Which solvable potential comes closest to the exponential well in five dimensions?

In the continuum in five dimensions, H = −∇² + V(r) (ħ = 1, mass ½), with V(r) = −10e^(−r). With n radial nodes, bound the level (n = 0, ℓ = 0) by pointwise comparison with solvable potentials. Errors, in brackets, are relative to the binding energy.

Bounds are rounded outwards (lower ones down, upper ones up). Errors and the gap come from the printed numbers.

Let U be V plus the centrifugal term. If U − W ≥ c everywhere, min–max puts each level above c plus W's level, and U − W ≤ c puts it below. Each c is proved in interval arithmetic, for rounded parameters. Only some of the forms tried are listed. On each side the last is the best, leaving aside any that barely improves on a simpler one. Errors are measured from the middle of the node count's interval.

For n = 0, ℓ = 0, U = −10e^(−r) + 2/r², and a validated node count gives −0.3341 < E < −0.3340.
- The Pöschl–Teller form, W = α²s(s − 1)/sinh²(αr) − α²b(b + 1) sech²(αr), has the level −α²(b − s − 2n)² if b > s + 2n. With α = 0.68, s = 1.76 and b = 2.58: W = 0.61850624/sinh²(0.68r) − 4.27091136 sech²(0.68r) and U − W ≥ −0.0565, tightest at r ≈ 0.90 and 2.4. Adding −(0.68·0.82)² ≈ −0.3109 gives E ≥ −0.368 (10%).
- Pöschl–Teller, with α = 0.68, s = 2 and b = 2.81: W = 0.9248/sinh²(0.68r) − 4.95050064 sech²(0.68r) and U − W ≤ 0.0408, tightest at r ≈ 1.6 and 6.0. Adding −(0.68·0.81)² ≈ −0.3034 gives E ≤ −0.262 (22%).
- The Kratzer form, W = s(s − 1)/r² − b/r, has the level −b²/(2n + 2s)². With s = 2.44 and b = 6.81: W = 3.5136/r² − 6.81/r and U − W ≤ 1.6754, tightest at r ≈ 0.67 and 2.1. Adding −(6.81/4.88)² ≈ −1.947397 gives E ≤ −0.271 (19%).
- The Eckart form, W = s(s − 1)α²/sinh²(αr) − bα coth(αr), has the level −b²/(2n + 2s)² − α²(n + s)² if b > 2α(n + s)². With α = 0.39, s = 2.73 and b = 9.63: W = 0.71835309/sinh²(0.39r) − 3.7557 coth(0.39r) and U − W ≤ 3.9458, tightest at r ≈ 0.96 and 2.6. Adding −(9.63/5.46)² − 1.0647² ≈ −4.2444 gives E ≤ −0.298 (11%).
The gap is 21%. This is how far the two best curves lie from U:
r | 0.73 | 1.3 | 2.1 | 3.3 | 5
probability inside r | 2% | 16% | 51% | 86% | 98%
Pöschl–Teller, below | 0.0468 | 0.0282 | 0.0037 | 0.0307 | 0.0853
Eckart, above | 0.0926 | 0.0229 | 0.0094 | 0.0121 | 0.0829